Classical Heisenberg spins on the triangular lattice, with J₁, J₃, J₄ and J₅

The infinite triangular lattice consists of the integer points (x, y), with metric R² = x² + xy + y². Each site has a classical unit vector S in three dimensions, and H = Σ J Sᵢ·Sⱼ, counting each pair once, with couplings labelled by symmetry class.

class | R² | example | pairs per site
1 | 1 | (0,0) to (1,0) | 3
3 | 4 | (0,0) to (2,0) | 3
4 | 7 | (0,0) to (2,1) | 6
5 | 9 | (0,0) to (3,0) | 3

Bound the ground-state energy per site, E₀, for (J₁, J₃, J₄, J₅) = (20, 7, 11, −5), (−8, 1, −1, 1), (12, −4, 3, 1) and (12, −2, −2, −1).

Decimal bounds are rounded outwards (lower ones down, upper ones up). Gaps come from the printed bounds.

The Luttinger–Tisza method relaxes |S| = 1 on every site to ⟨|S|²⟩ = 1 on average. The energy is then a quadratic form in Fourier modes, so E₀ ≥ min λ(k), where λ is Λ = ½ Σ J e^(ik·r), summed over the separations r. Here k·r = ux + vy.
Λ = J₁(cos u + cos(u−v) + cos v) + J₃(cos 2u + cos(2u−2v) + cos 2v) + J₄(cos(3u−v) + cos(3u−2v) + cos(2u+v) + cos(2u−3v) + cos(u+2v) + cos(u−3v)) + J₅(cos 3u + cos(3u−3v) + cos 3v)

Symmetric points of the zone give:
k₁ = (0°, 0°): 3J₁ + 3J₃ + 6J₄ + 3J₅
k₂ = (180°, 0°): 3J₃ − J₁ − 2J₄ − J₅
k₃ = (−120°, 120°): (6J₅ − 3J₁ − 3J₃ − 6J₄)/2

For (20, 7, 11, −5), in terms of each class's mean C = ⟨Sᵢ·Sⱼ⟩, the energy per site is E = 60C₁ + 21C₃ + 66C₄ − 15C₅ ≥ −162. A squared sum of the spins a, b, c, … of a cluster is never negative, and averaging it over the cluster's symmetry images constrains these means. Brackets give the classes of its pairs. Elaborate squares can do better than simple ones, but are listed only where they match the best bound from λ.
On the equilateral triangle a (0,0), b (2,0), c (0,2) [all pairs in class 3], ⟨|a + b + c|²⟩ = 3 + 6C₃, so L₁ = 1 + 2C₃ ≥ 0.
On the equilateral triangle a (0,0), b (1,0), c (0,1) [all pairs in class 1], ⟨|a + b + c|²⟩ = 3 + 6C₁, so L₂ = 1 + 2C₁ ≥ 0.
On (3,0), (0,1), (1,3) [all pairs in class 4], ⟨|a + b + c|²⟩ = 3 + 6C₄, so L₃ = 1 + 2C₄ ≥ 0. So E + 177/2 = (21/2)L₁ + 30L₂ + 33L₃ + 15(1 − C₅) ≥ 0.
In floating point, λ = 132, −16, −177/2 at the symmetric points. The least found is −177/2, at k₃.
Coplanar spins at azimuth k·r on the site at r, with k = (120°, −120°), all at polar angle 90° (as whenever none is given), have C = (−1/2, −1/2, −1/2, 1) and E = −177/2. So E₀ = −177/2. Relative to the size of the upper bound, the gaps were 83% (bonds) and 0 (squares). The lower bound used only ⟨|S|²⟩ = 1, so it holds for every mode. The uniform mode has eigenvalue 132, so at magnetization M, E ≥ −177/2 + (441/2)M², and a field h ≥ 441, which adds −hM, saturates the spins.

For (−8, 1, −1, 1), E = −24C₁ + 3C₃ − 6C₄ + 3C₅ ≥ −36.
On (0,0), (1,0), (2,0) [ab, bc in class 1; ac in 3], ⟨|2b − a − c|²⟩ = 6 − 8C₁ + 2C₃, so L₄ = 3 − 4C₁ + C₃ ≥ 0.
On (0,0), (3,0), (0,1) [ac in 1; bc in 4; ab in 5], ⟨|2c − a − b|²⟩ = 6 − 4C₁ − 4C₄ + 2C₅, so L₅ = 3 − 2C₁ − 2C₄ + C₅ ≥ 0. So E + 24 = 3L₄ + 3L₅ + 6(1 − C₁) ≥ 0.
Here λ = −24, 12, 33/2 at the symmetric points. The least found is −24, at k₁.
Collinear spins with k = (0°, 0°) have C = (1, 1, 1, 1) and E = −24. So E₀ = −24. The gaps were 50% (bonds) and 0 (squares).

For (12, −4, 3, 1), E = 36C₁ − 12C₃ + 18C₄ + 3C₅ ≥ −69.
On the straight row a (−1,0), b (0,0), c (1,0), d (2,0) [ab, bc, cd in 1; ac, bd in 3; ad in 5], ⟨|c + d − a − b|²⟩ = 4 + 2C₁ − 4C₃ − 2C₅, so L₆ = 2 + C₁ − 2C₃ − C₅ ≥ 0.
On the parallelogram a (0,−1), b (−1,0), c (2,0), d (1,1) [ab, cd in 1; ac, ad, bd in 4; bc in 5], ⟨|a + b + c + d|²⟩ = 4 + 4C₁ + 6C₄ + 2C₅, so L₇ = 2 + 2C₁ + 3C₄ + C₅ ≥ 0.
On a (1,−1), b (0,0), c (1,0), d (2,0), e (0,1) [ab, ac, bc, be, cd, ce in 1; ad, ae, de in a further class 2, with R² = 3; bd in 3], ⟨|2a + 3b + 2c − d + 2e|²⟩ = 22 + 48C₁ − 6C₃, so L₈ = 11 + 24C₁ − 3C₃ ≥ 0. So E + 31 = 3L₆ + 6L₇ + (7/8)L₈ + (27/8)(1 − C₃) ≥ 0.
Here λ = 45, −31, −18 at the symmetric points. The least found is −31, at k₂.
Collinear spins with k = (180°, 0°) have C = (−1/3, 1, −1/3, −1/3) and E = −31. So E₀ = −31. The gaps were 123% (bonds) and 0 (squares).

For (12, −2, −2, −1), E = 36C₁ − 6C₃ − 12C₄ − 3C₅ ≥ −57.
On a (1,−1), b (0,0), c (1,0), d (3,0), e (0,1), f (2,1) [ab, ac, bc, be, ce, df in 1; ae, cf in 2; cd, ef in 3; ad, af, bf, de in 4; bd in 5], ⟨|a + b + c − d + e − f|²⟩ = 6 + 12C₁ − 4C₃ − 8C₄ − 2C₅, so L₉ = 3 + 6C₁ − 2C₃ − 4C₄ − C₅ ≥ 0. So E + 18 = 9L₂ + 3L₉ ≥ 0.
Here λ = 15, −13, −12 at the symmetric points. A numerical search suggests the line k = (q, −q). Along it, with t = cos q, λ = −32t⁶ − 64t⁵ + 72t³ + 46t² + 6t − 13, which is least at t = −0.0802. The least found is −13.2223, at k = (−94.6°, 94.6°). A grid of N steps along each reciprocal period misses at most B(2π/N)²/8, where B sums bounds on Λ's second derivatives in those phases. With B = 228, the grids N = 8, 64, 8192 (refined only where needed, in interval arithmetic) have the least λ = −13, −13.2134, −13.22226, and so prove E₀ ≥ −30.6, −13.49, −13.2223.
Coplanar spins with k = (−94.6°, 94.6°) have C = (−0.38251, −0.34180, 0.15932, −0.13638) and E ≤ −13.2222. So −13.2223 ≤ E₀ ≤ −13.2222. The gaps were 331% (bonds), 36% (squares) and 0.00076% (Luttinger–Tisza, all from the grid and rounding).